Two-dimensional He⁺ in a strip of width 1, odd in x: a lower bound from the local energy, built term by term

An electron moves in the xz plane at distance r from a charge 2 fixed at the origin, and at distance ρ from the z axis. A hard wall confines it to ρ ≤ 0.5. E is the lowest level that is odd in x. In atomic units
  H = −∇²/2 + V, with V = −2/r.
A large variational calculation gives E ≈ 14.5312 (computed). The task is to prove a lower bound without a basis set.

The configurations are 0 ≤ ρ ≤ r with ρ ≤ 0.5. The lowest state is unique and has no nodes beyond those that its symmetry forces, so it is χ times a function of r and ρ², where χ = x. As ∇²χ = 0, ∇²(χf) = χΔf, where Δf = ∇²f + 2∇χ·∇f/χ. Then, off the axis,
  |∇r|² = 1, |∇ρ|² = 1, ∇r·∇ρ = ρ/r, Δr = 3/r, Δρ = 2/ρ.

The local energy of φ = χ exp(−S) is
  W = Hφ/φ = V + ΔS/2 − |∇S|²/2.
For any state ψ of this form, integration by parts gives ⟨ψ|H − W|ψ⟩ = ∫|∇ψ − ψ∇φ/φ|²/2 ≥ 0, so E ≥ inf W (Barta's inequality). Here S must be finite inside the region. It may have cusps, but no kink across a line, which would add a delta function to W. W is concave in the coefficients of S, so optimizing them is a convex problem with one constraint for each configuration, and only a few constraints are active. Adding a multiple of f to S changes W at the rate Δf/2 − ∇S·∇f. It can raise the best bound by at most its coefficient times the sum of these rates, weighted by the active constraints' Lagrange multipliers. Limits are for ε → 0⁺. Where W diverges, the constraint is that its leading coefficient is not negative, and the rates are those of that coefficient. The rates use the printed coefficients. Multipliers and optimized values are only computed. The multipliers add up to 1, apart from those where W diverges, and negligible ones are left out. “Proved” means that W ≥ the bound, with its denominators cleared, was verified rigorously for all configurations by Bernstein subdivision. Proved bounds are rounded down, and the gaps and their percentages come from the bounds and E as printed.

Start with S = αr + β ln(0.25 − ρ²), for which
  W = (3α − 4)/(2r) − α²/2 − 3β/(0.25 − ρ²) + 2αβρ²/(r(0.25 − ρ²)) − 2(β² + β)ρ²/(0.25 − ρ²)².
With β = −1 and α = 1.4, E ≥ 11 is proved, which leaves a gap of 3.5 to the computed E.
At the optimum, the active constraints are:
  (1) r = 1/ε, ρ = 0 (far away, along the axis): W → −α²/2 − 12β, multiplier 0.82
  (2) r = 0.16, ρ = 0.16 (perpendicular to the axis): multiplier 0.18
  (3) r = 0.5, ρ = 0.5 − ε (at the wall, perpendicular to the axis): ε²W → −β²/2 − β/2, multiplier 23
Constraint (2) lies on r = ρ, where
  W = (3α − 4)/(2ρ) − 12β/(1 − 4ρ²) − 32βρ²/(1 − 4ρ²)² − (α − 8βρ/(1 − 4ρ²))²/2.

Each new term comes from a scan of simple ones, with constants sized from the variational wave function. Every candidate in turn is added, with all the coefficients roughly optimized, and one is picked by how much of the gap it closes, with a penalty for a long Δf. The other candidates shown are sampled afterwards, favouring those that gain, but leaving out any that beat it or nearly tie. Pairs of the candidates shown are tried too, though some may be skipped. A pair is kept only if it looks clearly better than those tried that include the term picked and have no tiny coefficient. The search also tries dropping a term that it added earlier, or changing any constant in it. These tries are reported only when they are adopted.

Round 1. About 70 candidates are tried for a term γf, including these:
  f = r²ρ²/(0.5 + r²), Δf = 6r²/(0.5 + r²) + 16ρ²/(0.5 + r²) − 24r²ρ²/(0.5 + r²)² + 8r⁴ρ²/(0.5 + r²)³.
  f = ln(0.05 + r² − ρ²), Δf = 2/(0.05 + r² − ρ²) − 4r²/(0.05 + r² − ρ²)² + 4ρ²/(0.05 + r² − ρ²)².
  f = ρ²/(0.3 + r), Δf = 6/(0.3 + r) − 7ρ²/(r(0.3 + r)²) + 2ρ²/(0.3 + r)³.
  f = r²/(0.3 + r), Δf = 8/(0.3 + r) − 7r/(0.3 + r)² + 2r²/(0.3 + r)³.
  f = ρ²/(0.2 + ρ²), Δf = −10(5ρ² − 3)/(1 + 5ρ²)³.
  f = ln(0.1 + r), Δf = 3/(r(0.1 + r)) − 1/(0.1 + r)².
With all the coefficients optimized again:
  f | rates at (1), (2), (3) | weighted sum | best γ | bound
  r²ρ²/(0.5 + r²) | 3, 0.42, 0 | 2.5 | 2.2 | 13.7
  ln(0.05 + r² − ρ²) | 0, 20, 0 | 3.6 | 0.014 | 11.1
  ρ²/(0.3 + r) | 0, 2.5, 0 | 0.45 | 1.1 | 11.1
  r²/(0.3 + r) | −1.4, 4.7, 0 | −0.30 | −0.31 | 11.1
  ρ²/(0.2 + ρ²) | 15, 6.5, 0 | 13 | 0.12 | 12.2
  ln(0.1 + r) | 0, 18, 0 | 3.2 | 0.038 | 11.1
Keep r²ρ²/(0.5 + r²), so that S = αr + β ln(0.25 − ρ²) + γr²ρ²/(0.5 + r²).
With γ = 2.2, β = −0.995 and α = 1.8, E ≥ 13.61 is proved, which leaves a gap of 0.92.
At the optimum, the active constraints are:
  (1) r = 0.35, ρ = 0 (along the axis): W = −α²/2 + 30α/7 − 12β + 49γ/83 − 40/7, multiplier 0.6
  (2) r = 0.28, ρ = 0.28 (perpendicular to the axis): multiplier 0.27
  (3) r = 0.426, ρ = 0.426 (perpendicular to the axis): multiplier 0.13
Constraint (1) lies on ρ = 0, where
  W = (3α − 4)/(2r) − α²/2 − 12β + 3γr²/(0.5 + r²).

Round 2. About 70 candidates are tried for a term δf, including these:
  f = rρ², Δf = 6r + 7ρ²/r. It makes ε²W → −2δ²/25 at r = 1/ε + 0.2, ρ = 0.2, so δ = 0.
  f = r²/(1 + r), Δf = 8/(1 + r) − 7r/(1 + r)² + 2r²/(1 + r)³.
  f = ρ⁴/(0.3 + r)², Δf = 20ρ²/(0.3 + r)² − 22ρ⁴/(r(0.3 + r)³) + 6ρ⁴/(0.3 + r)⁴.
  f = rρ²/(0.5 + r²), Δf = 6r/(0.5 + r²) + 7ρ²/(r(0.5 + r²)) − 20rρ²/(0.5 + r²)² + 8r³ρ²/(0.5 + r²)³.
  f = r²/(0.5 + r²), Δf = 16/(1 + 2r²)³.
  f = ρ⁴/(r³(1 + r)), Δf = 20ρ²/(r³(1 + r)) − 21ρ⁴/(r⁵(1 + r)) − 5ρ⁴/(r⁴(1 + r)²) + 2ρ⁴/(r³(1 + r)³).
  f = r²/(0.05 + r²), Δf = 160/(1 + 20r²)³.
With all the coefficients optimized again:
  f | rates at (1), (2), (3) | weighted sum | best δ | bound
  r²/(1 + r) | 1.5, 0.48, −5.5 | 0.31 | 1.3 | 13.99
  ρ⁴/(0.3 + r)² | 0, 0.19, −4.7 | −0.56 | −0.72 | 13.89
  rρ²/(0.5 + r²) | 1.7, 0.54, −7.3 | 0.22 | 0.26 | 13.68
  r²/(0.5 + r²) | 2.52, 0.683, −10.6 | 0.32 | 0.48 | 13.71
  ρ⁴/(r³(1 + r)) | 0, −6.1, −9.3 | −2.9 | −0.059 | 13.75
  r²/(0.05 + r²) | −0.17, −4.4, −11 | −2.7 | −0.11 | 13.88
Keep r²/(1 + r), so that S = αr + β ln(0.25 − ρ²) + γr²ρ²/(0.5 + r²) + δr²/(1 + r).
With δ = 1.26, γ = 2, β = −0.97 and α = 1.34, E ≥ 13.97 is proved, which leaves a gap of 0.56.
At the optimum, the active constraints are:
  (1) r = 0.216, ρ = 0.216 (perpendicular to the axis): multiplier 0.56
  (2) r = 0.372, ρ = 0.372 (perpendicular to the axis): multiplier 0.44
  (3) r = ε, ρ = 0 (at the origin, along the axis): εW → 3α/2 − 2, multiplier 0.34

Round 3. About 60 candidates are tried for a term ηf, including these:
  f = r²/(0.3 + r).
  f = ρ⁴/r, Δf = 20ρ²/r − 9ρ⁴/r³.
  f = ρ⁶, Δf = 42ρ⁴.
  f = ρ²/(r(1 + r)), Δf = 6/(r(1 + r)) − 5ρ²/(r³(1 + r)) − 5ρ²/(r²(1 + r)²) + 2ρ²/(r(1 + r)³).
  f = r², Δf = 8. It makes ε²W → −2η² at r = 1/ε, ρ = 0, so η = 0.
  f = r³, Δf = 15r. It makes ε⁴W → −9η²/2 at r = 1/ε, ρ = 0, so η = 0.
With all the coefficients optimized again:
  f | rates at (1), (2), (3) | weighted sum | best η | bound
  r²/(0.3 + r) | 2.64, −3.66, 0 | −0.13 | −0.067 | 14.00
  ρ⁴/r | 0.64, −1.7, 0 | −0.39 | −0.83 | 14.31
  ρ⁶ | 0.035, 0.019, 0 | 0.028 | 0.36 | 14.00
  ρ²/(r(1 + r)) | −2.3, −5.0, 3 | −2.5 | −0.0075 | 14.01
Keep ρ⁴/r, so that S = αr + β ln(0.25 − ρ²) + γr²ρ²/(0.5 + r²) + δr²/(1 + r) + ηρ⁴/r.
With η = −0.83, δ = 1.46, γ = 2.55, β = −0.999 and α = 1.334, E ≥ 14.3 is proved, which leaves a gap of 0.23.
At the optimum, the active constraints are:
  (1) r = 0.24, ρ = 0.238 (at 83° to the axis): multiplier 0.66
  (2) r = 0.71, ρ = 0.337 (at 28° to the axis): multiplier 0.2
  (3) r = 0.394, ρ = 0.394 (perpendicular to the axis): multiplier 0.14
  (4) r = 0.5, ρ = 0.5 − ε (at the wall, perpendicular to the axis): ε²W → −β²/2 − β/2, multiplier 3.9
  (5) r = ε, ρ = 0 (at the origin, along the axis): εW → 3α/2 − 2, multiplier 0.22

Round 4. About 60 candidates are tried for a term ζf, including these:
  f = ρ²/(0.02 + ρ²), Δf = 6/(0.02 + ρ²) − 14ρ²/(0.02 + ρ²)² + 8ρ⁴/(0.02 + ρ²)³.
  f = ρ²/(0.2 + r²), Δf = 6/(0.2 + r²) − 16ρ²/(0.2 + r²)² + 8r²ρ²/(0.2 + r²)³.
  f = ρ²/(1 + r)², Δf = 6/(1 + r)² − 14ρ²/(r(1 + r)³) + 6ρ²/(1 + r)⁴.
  f = ρ²/(0.2 + ρ²).
  f = ρ⁴/(0.1 + r)², Δf = 20ρ²/(0.1 + r)² − 22ρ⁴/(r(0.1 + r)³) + 6ρ⁴/(0.1 + r)⁴.
  f = ln(0.1 + r).
  f = rρ²/(0.1 + r), Δf = 6r/(0.1 + r) + 7ρ²/(r(0.1 + r)) − 9ρ²/(0.1 + r)² + 2rρ²/(0.1 + r)³.
With all the coefficients optimized again:
  f | rates at (1), (2), (3), (4), (5) | weighted sum | best ζ | bound
  ρ²/(0.02 + ρ²) | −7.0, −5.6, −5.9, 0, 0 | −6.6 | −0.0040 | 14.336
  ρ²/(0.2 + r²) | −0.73, −1.8, −13, 0, 0 | −2.7 | −0.046 | 14.383
  ρ²/(1 + r)² | 0.060, −0.49, −2.5, 0, 0 | −0.41 | −0.27 | 14.386
  ρ²/(0.2 + ρ²) | 0.093, −6.2, −12, 0, 0 | −2.9 | −0.043 | 14.400
  ρ⁴/(0.1 + r)² | 0.55, 0.11, −4.5, 0, 0 | −0.25 | −0.19 | 14.331
  ln(0.1 + r) | 1.2, −4.6, −16, 0, 15 | 0.93 | 0.018 | 14.320
  rρ²/(0.1 + r) | 1.0, −1.4, −4.6, 0, 0 | −0.26 | −0.27 | 14.353
Keep ρ²/(0.2 + ρ²), so that S = αr + β ln(0.25 − ρ²) + γr²ρ²/(0.5 + r²) + δr²/(1 + r) + ηρ⁴/r + ζρ²/(0.2 + ρ²).
With ζ = −0.043, η = −0.78, δ = 1.59, γ = 2.45, β = −0.9999 and α = 1.3334, E ≥ 14.398 is proved, which leaves a gap of 0.13.
The search went further, but those steps are left out, as each gained little or was not proved.

In all, S = 1.3334r − 0.9999 ln(0.25 − ρ²) + 2.45r²ρ²/(0.5 + r²) + 1.59r²/(1 + r) − 0.78ρ⁴/r − 0.043ρ²/(0.2 + ρ²)
gives E ≥ 14.398. The gap is 3.8% of the first one. Optimized, all the terms give 14.400, and leaving out one that was added earlier would give:
  without r²ρ²/(0.5 + r²): 12.78
  without r²/(1 + r): 13.96
  without ρ⁴/r: 14.00